Covering a molecule with small reduced density matrices: 6 electrons in 5 orbitals of [O=CH···H···SH]⁻ with H1 1.15 Å from C and 2.03 Å from S

The reacting complex [O=CH···H···SH]⁻, with H1 1.15 Å from C and 2.03 Å from S, in a straight line. It lies in the xy plane. Bond lengths in Å: C–O 1.19. We keep 6 electrons in 5 localized RHF/6-31G orbitals, and freeze the other 28. Filled in the mean field: 1 = σ(H1–C), 2 = πz(C–O), 3 = p(O). Empty: 4 = πz*(C–O), 5 = σ*(H1–C).

H = Σ h_pq E_pq + ½ Σ (pq|rs)(E_pq E_rs − δ_qr E_ps), where E_pq = a_p†a_q + b_p†b_q, and a and b annihilate up and down electrons. Our bounds are for this finite model, defined by these rounded integrals, with h_pq = h_qp, (pq|rs) = (qp|rs) = (rs|pq) and all others zero. All energies are in millihartree.
h11 = −2551, h22 = −2791, h33 = −2852, h44 = −2369, h55 = −1542, h13 = −122, h15 = 251, h24 = 239, h35 = −78
(11|11) = 698, (11|22) = 363, (11|33) = 308, (11|44) = 456, (11|55) = 625, (22|22) = 575, (22|33) = 579, (22|44) = 525, (22|55) = 340, (33|33) = 757, (33|44) = 492, (33|55) = 301, (44|44) = 560, (44|55) = 415, (55|55) = 628
(12|12) = 15, (13|13) = 4, (14|14) = 39, (15|15) = 152, (23|23) = 26, (24|24) = 162, (25|25) = 8, (34|34) = 14, (35|35) = 16, (45|45) = 20
(11|13) = −10, (11|15) = −22, (11|24) = 100, (11|35) = −34, (22|13) = 15, (22|15) = −70, (22|24) = −99, (22|35) = 33, (33|13) = 17, (33|15) = −48, (33|24) = −168, (33|35) = 65, (44|13) = 11, (44|15) = −100, (44|24) = 1, (44|35) = 15, (55|13) = −13, (55|15) = 36, (55|24) = 79, (55|35) = −36
(12|14) = 24, (12|23) = 2, (12|25) = −9, (12|45) = −15, (13|15) = −16, (13|24) = −3, (13|35) = 2, (14|23) = 1, (14|25) = −14, (14|34) = −1, (14|45) = −24, (15|24) = −31, (15|35) = −13, (23|25) = 2, (23|34) = −18, (23|45) = −4, (24|35) = −35, (25|34) = −3, (25|45) = 11, (34|45) = 2

We want to raise a lower bound on the energy E of the lowest singlet by treating small clusters of orbitals exactly. Which clusters should they be, and how much does it matter that they agree where they overlap? The variational 2-RDM (two-electron reduced density matrix) lower bound, or bootstrap, is a semidefinite program. Its unknowns are the one- and two-body moments (expectation values), and it minimizes ⟨H⟩ under conditions that the true state meets. The moments that it finds, the minimizer, need not be those of any state. They can be taken real, and averaged over spin rotations and the changes of orbitals' signs that leave H unchanged. We start with the sum rules ⟨N⟩ = 6, ⟨E_pq N⟩ = 6⟨E_pq⟩ and ⟨S²⟩ = 0, and with ⟨O†O⟩ ≥ 0 for every O that removes two electrons (the P condition), adds two (Q) or moves one (G). At each step we try several further conditions, and keep the cheapest that gains at least nine tenths as much as the best.

For orbital 1, say, α1 = a1†a1, β1 = b1†b1, α1′ = 1 − α1, n1 = E11, m1 = 2 − n1, S1 is its spin, and z1, s1 and d1 project on zero, single and double occupation. A configuration lists the number of electrons in each orbital. The upper bound comes from a truncated configuration-interaction (CI) trial state, here CI in the configurations 22200, 20220, 02202, 21210, 11211, 21111, 02220, 12102, 00222, 22020, 20121 and 12201, at −9497.882. Its main configurations, with their weights rounded down, are 22200 95.1%, 20220 3.5%, 02202 0.67%, 21210 0.26%, 11211 0.14%, 21111 0.12%. We build several such states with the help of full CI, which is affordable here, and pick one with a small error. Full CI also guides the search, by showing how much is left to gain. Numbers are computed in floating point unless they are called proved. Proved bounds are rounded outwards. Unproved energies and gains can be off by 1 in their last digit, as we round them so that they add up. Working uses the printed numbers, an expectation value given without working uses the unrounded moments, and a 0 may be a small number rounded.

Step 1. P, Q and G give −9500.486, which leaves a gap of 2.604. We show a few of the moments, rounded, in units of 10⁻⁵. We mostly pick ones that differ a lot from the trial state's, or that a test below depends on.
moment | meaning | trial state | minimizer
z1 | σ(H1–C) empty | 756 | 891
m1m2 | holes in σ(H1–C) times holes in πz(C–O) | 255 | 1033
n4n5 | electrons in πz*(C–O) times electrons in σ*(H1–C) | 409 | 1412
S1·S2 | spin correlation of σ(H1–C) and πz(C–O) | −106 | −122
S1·S3 | spin correlation of σ(H1–C) and p(O) | −21 | −50
E51² | a pair from σ(H1–C) to σ*(H1–C) | −16603 | −17820
E41E52 | electrons from σ(H1–C) to πz*(C–O) and from πz(C–O) to σ*(H1–C) | 3028 | 6531
Against the trial state, the minimizer changes the terms of H that move no electrons by +3.86. Among the others, it saves most on moving a pair from σ(H1–C) to σ*(H1–C) (−1.85), then two electrons from σ(H1–C) and πz(C–O) to πz*(C–O) and σ*(H1–C) (−1.13), then a pair from πz(C–O) to πz*(C–O) (−1.04).
With K = n4 + n5 electrons excited, ⟨K(K − 1)⟩/⟨K⟩ would be 1 for double excitations alone. It is 1.00 in the trial state and 1.20 in the minimizer, whose excitations come in larger bunches.

Erdahl's T1 condition is ⟨O†O + OO†⟩ ≥ 0 for any sum O of products of three annihilators. The three-body terms cancel. T2 is like T1, but for products of a creator followed by two annihilators. The negative eigenvalues of the whole T1 matrix, over spin orbitals, add up to −2841 in those units, with most weight on products of the orbitals 145 (19%), 125 (13%), 124 (11%) and 245 (9%). Those of T2 add up to −18685, led by 2†15 (8%), 4†15 (7%), 5†24 (5%) and 4†24 (5%).

To find the numbered tests, we scan thousands of simple inequalities at the minimizer, and pick a few that it breaks, favouring short ones with a large estimated gain.

(1) X = α1′ + α2′ − β1′ takes integer values, so X(X − 1) ≥ 0.
⟨½X(X − 1)⟩ = ⟨β1′ − α1′β1′ + α1′α2′ − β1′α2′⟩ = 959 − 891 + 218 − 299 = −13, which is impossible. The trial state gives 18.6.

(2) The spin of σ(H1–C) can't pair fully with πz(C–O) and p(O) at once. They have spin j ≤ 1, and its product with a spin ½ is at least −(j + 1)/2. So S1·(S2 + S3) ≥ −s1.
⟨s1 + S1·S2 + S1·S3⟩ = 137 + (−122) + (−50) = −35, which is impossible. The trial state gives 52.

We can ask that a few orbitals have a positive reduced density matrix, with only the electron numbers and spins that the other orbitals can complete. Its higher moments are new unknowns, shared with any other condition on those orbitals.
A condition's cost is its number of Lagrange multipliers: one for an equation or inequality, and r(r + 1)/2 for each spin block with r rows, which makes 1000 for P, Q and G. Its least eigenvalue is that of its matrix at the current minimizer, in the moments' units, with a row for each distinct product of operators. Its gain is the rise in the bound when we add it and solve again. A density matrix has a row for each allowed state. Higher moments are chosen to make the least eigenvalue as large as possible, even where kept conditions share them.
We rank the small sets of orbitals by an estimate of their gain, and try the leading ones and a few others.
condition | cost | least eigenvalue | gain
density matrix of {1,2} | 15 | −3.2 | 0.014
density matrix of {1,2,3} | 91 | −4.1 | 0.130
density matrix of {1,2,5} | 91 | −17 | 0.631
density matrix of {1,3,4} | 91 | −5.2 | 0.050
density matrix of {1,3,5} | 91 | −9.6 | 0.411
density matrix of {1,4,5} | 91 | −19 | 0.746
We keep the density matrix of {1,4,5}, and the gap falls to 1.858.

T2′ extends T2 by letting each of its two squares add its own single annihilators, on any of the same orbitals, to O. Braces limit O to some orbitals. Doublet or quartet limits O to that spin.
How much of that density matrix was needed? Each of these follows from it, and is tried in its place.
condition | cost | least eigenvalue | gain | part of its gain
T1 on {1,4,5} | 37 | −37 | 0.044 | 6%
quartet T2 on {1,4,5} | 45 | −45 | 0.070 | 9%
density matrices of {1,4}, {1,5} and {4,5} | 45 | −12 | 0.016 | 2%
T2′ on {1,4,5} | 606 | −162 | 0.385 | 52%
T1 on {1,4,5} plus T2′ on {1,4,5} | 643 | – | 0.385 | 52%

Step 2.
moment | meaning | trial state | minimizer
z2 | πz(C–O) empty | 3564 | 3669
m1m2 | holes in σ(H1–C) times holes in πz(C–O) | 255 | 803
m2n4 | holes in πz(C–O) times electrons in πz*(C–O) | 14797 | 15407
n4n5 | electrons in πz*(C–O) times electrons in σ*(H1–C) | 409 | 1028
E41E52 | electrons from σ(H1–C) to πz*(C–O) and from πz(C–O) to σ*(H1–C) | 3028 | 6157

(3) X = n4 − m2, the electrons in πz(C–O) and πz*(C–O) less 2, takes integer values, so X² ≥ X.
⟨X⟩ = ⟨n4 − m2⟩ = 8215 − 7902 = 313
⟨X²⟩ = ⟨m2 + n4 + 2 z2 + 2 d4 − 2 m2n4⟩ = 7902 + 8215 + 2(3669) + 2(3805) − 2(15407) = 251
⟨½X(X − 1)⟩ = ½(251) − ½(313) = −31, which is impossible. The trial state gives 72.

An independent density matrix keeps its higher moments to itself, which matters only if it has two or more orbitals in common with another.
condition | cost | least eigenvalue | gain if independent | gain
density matrix of {2,4} | 15 | −3.8 | – | 0.011
density matrix of {1,2,4} | 91 | −8.0 | 0.169 | 0.241
density matrix of {1,2,5} | 91 | −2.1 | 0.028 | 0.038
density matrix of {1,3,4} | 91 | −0.49 | 0.002 | 0.197
density matrix of {1,3,5} | 91 | −7.0 | 0.356 | 0.516
density matrix of {2,4,5} | 91 | −9.0 | 0.179 | 0.226
We keep the density matrix of {1,3,5}, and the gap falls to 1.342.

Step 3. The unit is now 10⁻⁴.
moment | meaning | trial state | minimizer
m1m2 | holes in σ(H1–C) times holes in πz(C–O) | 26 | 61
m1n4 | holes in σ(H1–C) times electrons in πz*(C–O) | 49 | 97
n4n5 | electrons in πz*(C–O) times electrons in σ*(H1–C) | 41 | 84
E51² | a pair from σ(H1–C) to σ*(H1–C) | −1660 | −1718
E41E52 | electrons from σ(H1–C) to πz*(C–O) and from πz(C–O) to σ*(H1–C) | 303 | 421

The negative eigenvalues of T1 add up to −135, led by 145 (22%), 125 (19%), 245 (15%) and 124 (10%). Those of T2 add up to −814, led by 4†15 (6%), 5†45 (6%), 2†15 (6%) and 2†24 (6%).

condition | cost | least eigenvalue | gain if independent | gain
density matrix of {1,2,4} | 91 | −0.25 | 0.037 | 0.081
density matrix of {1,3,4} | 91 | −0.29 | 0.016 | 0.187
density matrix of {2,4,5} | 91 | −0.38 | 0.022 | 0.095
We keep the density matrix of {1,3,4}, and the gap falls to 1.155.

In one more step we solve with 4 conditions, but the one that we would keep narrows the gap by only 5%. We stop without it.

These three additions cost 273. Leaving out each addition in turn would lose 0.928, 0.506 and 0.187. For comparison, P, Q and G would leave 1.046 with the density matrices of all triples at a cost of 910, or 0.706 with all of T1 at a cost of 875, or 0.452 with all of T2′ at a cost of 10455.

For the conditions that we kept, the Lagrange multipliers write H as a constant plus terms with nonnegative expectation values (a sum-of-squares certificate, too long to print). Rounding them and the trial state, checking in exact arithmetic and rounding the result outwards proves −9499.037 ≤ E ≤ −9497.881.
Evaluating the certificate in the trial state shows where the remaining gap is, rounded so as to add up: 0.017 in P, 0.326 in Q, 0.390 in G, 0.202 in the density matrix of {1,4,5}, 0.147 in the density matrix of {1,3,5} and 0.073 in the density matrix of {1,3,4}. Full CI gives −9498.327, so 0.445 of the gap is the trial state's own error.